Weighted clusters for the spin-1 bilinear-biquadratic model on the Lieb lattice, b = −0.5

Spins 1 sit on the infinite Lieb lattice (a square lattice with an extra site on every bond). Its 2D cell has three sites (A, B1, B2), and B1(0,1) is B1 shifted by (0,1) cells. Each cell's four bonds are equivalent, with J = 1: A–B1, A–B1(0,1), A–B2, A–B2(1,0).
H = Σ J [Sᵢ·Sⱼ + b (Sᵢ·Sⱼ)²] counts each bond once, with b = −0.5 and ħ = 1. Bound the ground-state energy per site, e.

Bounds are rounded outwards (lower ones down, upper ones up). Gaps and percentages come from the printed numbers.

Let c be the mean of ⟨S·S⟩ over the bonds and q that of ⟨(S·S)²⟩ over the bonds. Then e = (4/3)c − (2/3)q. One bond has S·S = −2, −1, 1 at total spin 0, 1, 2, with levels −4, −1.5, 0.5. Term by term, e ≥ −(4/3) × 4 > −5.3334.

Any state bounds e from above. These repeat a unit along the given cell vectors, perhaps with commuting or disjoint gates on top, so that interval arithmetic can evaluate them on the infinite lattice.
optimized unit | repeated by | e ≤
three unentangled spins | (1,0) (0,1) | −2.6666
one 10-site and one 8-site cluster | (2,0) (0,3) | −3.0028
one 10-site and one 5-site cluster joined by four 3-site gates | (2,−1) (1,2) | −3.1271

For Anderson's cluster bound, spread one cell's total couplings, 4 for c and −2 for q, over the matching terms in a cluster, to make an operator W. Averaged over its symmetry copies, ⟨W⟩ = 3e in the ground state, so e ≥ λ/3 for its lowest eigenvalue λ. The weights can be tuned, and other terms added with weights that cancel over equivalent places, since neither changes that average. These are six of 28 clusters tried with tuned weights, each the best trade-off of bound and simplicity in its size range, except V, picked as a weaker contrast:
I, A with three of its four neighbours: A, B1, B2, B2(1,0)
II, A with its four neighbours: A, B1, B2, B1(0,1), B2(1,0)
III, A with its four neighbours and two further sites: A, B1, B1(0,1), B2, B2(1,0), A(1,0), A(−1,0)
IV, B1 with its two neighbours and five further sites: B1, A(0,−1), A, B1(0,−1), B2(0,−1), B2(1,−1), B2, B2(1,0)
V, an octagon: A, B1, A(0,−1), B2(0,−1), A(−1,−1), B1(−1,0), A(−1,0), B2
VI, B1 with its two neighbours and seven further sites: B1, A(0,−1), A, B1(0,−1), B2(0,−1), B2(1,−1), B1(0,1), B2, B2(1,0), A(0,−2)

The table has certified lower bounds on e, with the number of free weights in brackets. The gap is from a row's best bound to the best trial state's energy, relative to 2.2382, that state's depth below the infinite-temperature energy −8/9.
cluster | sites | bonds | equal weights | tuned weights | added pair terms | added four-site terms | gap | seconds
I | 4 | 3 | −3.4325 | −3.4325 (2) | none free | none free | 14% | <0.1
II | 5 | 4 | −3.2302 | none free | none free | none free | 4.6% | <0.1
III | 7 | 6 | −3.5910 | −3.2272 (4) | −3.2257 (6) | −3.2256 (8) | 4.4% | 0.8
IV | 8 | 7 | −3.2863 | −3.2224 (8) | −3.1954 (18) | −3.1939 (47) | 3.0% | 31
V | 8 | 8 | −3.6167 | none free | none free | none free | 22% | 0.1
VI | 10 | 9 | −3.3234 | −3.1984 (12) | −3.1633 (36) | not run | 1.6% | 56
On VI, tuned weights close 64% of the gap from −3.3234 and added pair terms 18%. The 7 sites of III beat the 8 of V by 0.3911.

Number the sites of II from 1 to 5. Equal weights put 1 for c on 1–2, 1–3, 1–4, 1–5; −0.5 for q on 1–2, 1–3, 1–4, 1–5. For total Sᶻ = 1, 2, 3, 4, 5, W's lowest levels are −9.6904, −9.6904, −9.6904, −3.0000, 2.0000, and no other sector goes below the least of them. Interval Cholesky factorization proves W ≥ −9.6905, so e ≥ −3.2302.

The best lower bound is the table's entry for VI with added pair terms, whose certificate isn't printed. So −3.1633 ≤ e ≤ −3.1271, which is 0.4605 to 0.4967 below the unentangled state's −2.6666. Diagonalizing 12 sites with periods (2,0) (0,2) gives an uncertified −3.1687, which the lower bound rules out for the infinite lattice.
uncertified mean | optimum of cluster VI | best trial state | difference × coefficient in e
c | −1.2006 | −1.1865 | 0.0188
q | 2.3438 | 2.3177 | 0.0174
The last column adds up to 0.0362, which is cluster VI's gap.

Retuning cluster IV, without added terms, at other values of b gives these bounds, beside its uncertified means:
b | e ≥ | c | q
−1.1 | −5.1516 | −1.19 | 2.43
−0.9 | −4.5043 | −1.20 | 2.42
−0.7 | −3.8608 | −1.21 | 2.40
−0.3 | −2.5908 | −1.24 | 2.35
−0.1 | −1.9689 | −1.25 | 2.31
0.3 | −0.7729 | −1.23 | 2.16
Used as a trial state at another b, the original ground state has energy e + ((4/3)q)(b + 0.5), which can't be below that row's bound. Since e ≤ −3.1271, b = 0.3 gives q ≥ (−0.7729 + 3.1271)/(16/15) ≥ 2.207 and b = −1.1 gives q ≤ (−5.1516 + 3.1271)/(−0.8) ≤ 2.531.